Tangent bounds for a 3D quantum dot with 15 electrons (8 up, 7 down) at coupling 1/2

In the 3D continuum and in oscillator units, 15 electrons (8 up, 7 down) have H = Σ (pᵢ² + rᵢ²)/2 + Σ 1/(2rᵢⱼ), with 105 pairs. Bound the lowest energy E.

Final and intermediate bounds are rounded outwards (lower ones down, upper ones up), with their coefficients rounded in the safe direction. Gaps come from the printed bounds.

1. No repulsion. The shells hold 1, 3, 4 up and 1, 3, 3 down, with 20 quanta in all, so E ≥ 20 + 45/2 = 42.5.

2. One tangent. 1/r is convex in r², so 1/r ≥ 3/(2d) − r²/(2d³) for any d > 0, which leaves a solvable oscillator. The sum of rᵢⱼ² is the particle number times the sum of squared distances from the centre of mass, so only the relative modes soften, to a frequency Ω. Here Ω² = 1 − 7.5/d³ and the constant is 78.75/d. Filling shells, the relative modes give at least 41Ω. At and near the optimized d:
d = 2.4: Ω = √(1 − 7.5/2.4³) ≥ 0.6763 and E ≥ 3/2 + 41·0.6763 + 78.75/2.4 ≥ 62.04
d = 2.7: Ω = √(1 − 7.5/2.7³) ≥ 0.7867 and E ≥ 3/2 + 41·0.7867 + 78.75/2.7 ≥ 62.92
d = 3.4: Ω = √(1 − 7.5/3.4³) ≥ 0.8995 and E ≥ 3/2 + 41·0.8995 + 78.75/3.4 ≥ 61.54

3. Onsager's smearing. Smear each electron over a ball of radius 0.41R, which can only lower the repulsion, and add an opposite ball of charge 15 and radius R at their centre of mass. The field's energy is positive, a ball's own is 0.6Q²/radius, and the big one's potential at a distance s is at least 15(3R² − s²)/(2R³). So Σ 1/rᵢⱼ ≥ C/R − Σ rᵢⱼ²/(2R³), with C = 1.5·15² − 0.3·15²·0.41² − 0.6·15² − 0.6·15/0.41 ≥ 169.2, where step 2 had 157.5.
R = 2.7: Ω = √(1 − 7.5/2.7³) ≥ 0.7867 and E ≥ 3/2 + 41·0.7867 + 84.6/2.7 ≥ 65.08

4. A determinant. Fill the unit oscillator's orbitals, labelled by Cartesian quanta: (0,0,0) (1,0,0) (0,1,0) (0,0,1) (2,0,0) (1,1,0) (1,0,1) (0,1,1) for spin up; (0,0,0) (1,0,0) (0,1,0) (0,0,1) (1,1,0) (1,0,1) (0,1,1) for spin down. The pair distribution follows from the form factors ⟨a|e^(ik·r)|b⟩, quoted without e^(−x/2), where x = k²/2. Each mode contributes the Laguerre polynomial Lₙ(y) on the diagonal, and the squared modulus (m!/n!)y^(n−m)[Lₘ^(n−m)(y)]² between m < n quanta, with y half the square of that component of k.
Averaged over directions, the square of the diagonal form factors' sum is 225 − 200x + 59.8x² − 716x³/105 + 121x⁴/420.
Exchange removes the sum of all squared moduli, 8 + 47x²/15 − 13x³/35 + 139x⁴/1260 (spin up) and 7 + 2.2x² − 2x³/35 + x⁴/21 (spin down).
Halving the rest, Σ⟨e^(ik·rᵢⱼ)⟩ = (105 − 100x + 817x²/30 − 671x³/210 + 41x⁴/630)e^(−x). By Fourier transformation, xʲe^(−x) adds to ⟨rˢ⟩ the Gaussian's value times (−s/2)(1 − s/2)…(j − 1 − s/2).
In Σ⟨1/rᵢⱼ⟩ the powers of x count as 1, 1/2, 3/4, 15/8, … times √(2/π), which gives (105 − 50 + 20.425 − 671/112 + 41/96)·√(2/π) ≤ 55.742.
No particle can lose a quantum, so the centre of mass is in its ground state, and the relative motion has the oscillator energy 20 + 21 = 41, half of it kinetic.

5. The upper bound. Stretching only the relative coordinates by t gives ⟨H⟩ ≤ 3/2 + 41/(2t²) + 41t²/2 + 27.871/t. At t = 1.16, E ≤ 68.35.

Result: 65.08 ≤ E ≤ 68.35. Relative to the trial energy's rise above step 1, 25.85, the gaps are 21.0% (one tangent) and 12.6% (Onsager). The trial state's pairs have an rms distance of 1.16·√(15·41/105) ≈ 2.81 and a mean 1/r of 0.458, where step 2's tangent at d = 2.7 credits them with 0.355.

The smearing and the same determinant at other couplings, with gaps relative to the upper bound's rise above 85/2:
Coupling 0.1: 47.261 ≤ 3/2 + 41·√(1 − 1.5/2.4³) + 16.92/2.4 ≤ E ≤ 3/2 + (41/2)(1.03² + 1/1.03²) + 5.5742/1.03 ≤ 47.984, a gap of 13.2%
Coupling 0.3: 56.404 ≤ 3/2 + 41·√(1 − 4.5/2.53³) + 50.76/2.53 ≤ E ≤ 3/2 + (41/2)(1.1² + 1/1.1²) + 16.7226/1.1 ≤ 58.450, a gap of 12.8%
Coupling 0.75: 75.448 ≤ 3/2 + 41·√(1 − 11.25/2.8³) + 126.9/2.8 ≤ E ≤ 3/2 + (41/2)(1.22² + 1/1.22²) + 41.8065/1.22 ≤ 80.054, a gap of 12.3%
Coupling 1.25: 94.72 ≤ 3/2 + 41·√(1 − 18.75/3.05³) + 211.5/3.05 ≤ E ≤ 3/2 + (41/2)(1.35² + 1/1.35²) + 69.6775/1.35 ≤ 101.73, a gap of 11.8%
Coupling 2.5: 137.16 ≤ 3/2 + 41·√(1 − 37.5/3.6³) + 423/3.6 ≤ E ≤ 3/2 + (41/2)(1.6² + 1/1.6²) + 139.355/1.6 ≤ 149.09, a gap of 11.2%

Second case. 15 electrons (8 up, 7 down) have H = Σ (pᵢ² + rᵢ²)/2 + Σ 4/rᵢⱼ, with 105 pairs.

1. No repulsion. As in the last case.

2. One tangent. Here Ω² = 1 − 60/d³ and the constant is 630/d. Filling shells, the relative modes give at least 41Ω. At and near the optimized d:
d = 4.1: Ω = √(1 − 60/4.1³) ≥ 0.3597 and E ≥ 3/2 + 41·0.3597 + 630/4.1 ≥ 169.9
d = 5.1: Ω = √(1 − 60/5.1³) ≥ 0.7400 and E ≥ 3/2 + 41·0.7400 + 630/5.1 ≥ 155.3

3. Onsager's smearing. Smear each electron over a ball of radius 0.41R, which can only lower the repulsion, and add an opposite ball of charge 15 and radius R at their centre of mass. The field's energy is positive, a ball's own is 0.6Q²/radius, and the big one's potential at a distance s is at least 15(3R² − s²)/(2R³). So Σ 1/rᵢⱼ ≥ C/R − Σ rᵢⱼ²/(2R³), with C = 1.5·15² − 0.3·15²·0.41² − 0.6·15² − 0.6·15/0.41 ≥ 169.2, where step 2 had 157.5.
R = 4.1: Ω = √(1 − 60/4.1³) ≥ 0.3597 and E ≥ 3/2 + 41·0.3597 + 676.8/4.1 ≥ 181.3

4. A determinant. As in the last case.

5. The upper bound. Stretching only the relative coordinates by t gives ⟨H⟩ ≤ 3/2 + 41/(2t²) + 41t²/2 + 222.97/t. At t = 1.8, E ≤ 198.2.

Result: 181.3 ≤ E ≤ 198.2. Relative to the trial energy's rise above step 1, 155.7, the gaps are 18.2% (one tangent) and 10.9% (Onsager). The trial state's pairs have an rms distance of 1.8·√(15·41/105) ≈ 4.36 and a mean 1/r of 0.295, where step 2's tangent at d = 4.1 credits them with 0.228.

The smearing and the same determinant at other couplings, with gaps relative to the upper bound's rise above 85/2:
Coupling 0.8: 77.448 ≤ 3/2 + 41·√(1 − 12/2.8³) + 135.36/2.8 ≤ E ≤ 3/2 + (41/2)(1.24² + 1/1.24²) + 44.5936/1.24 ≤ 82.316, a gap of 12.2%
Coupling 2.4: 134.01 ≤ 3/2 + 41·√(1 − 36/3.54³) + 406.08/3.54 ≤ E ≤ 3/2 + (41/2)(1.57² + 1/1.57²) + 133.7808/1.57 ≤ 145.56, a gap of 11.2%
Coupling 6: 233.45 ≤ 3/2 + 41·√(1 − 90/4.6³) + 1015.2/4.6 ≤ E ≤ 3/2 + (41/2)(2.05² + 1/2.05²) + 334.452/2.05 ≤ 255.68, a gap of 10.4%
Coupling 10: 323.7 ≤ 3/2 + 41·√(1 − 150/5.4³) + 1692/5.4 ≤ E ≤ 3/2 + (41/2)(2.4² + 1/2.4²) + 557.42/2.4 ≤ 355.4, a gap of 10.1%
Coupling 20: 509.4 ≤ 3/2 + 41·√(1 − 300/6.73³) + 3384/6.73 ≤ E ≤ 3/2 + (41/2)(3² + 1/3²) + 1114.84/3 ≤ 559.9, a gap of 9.8%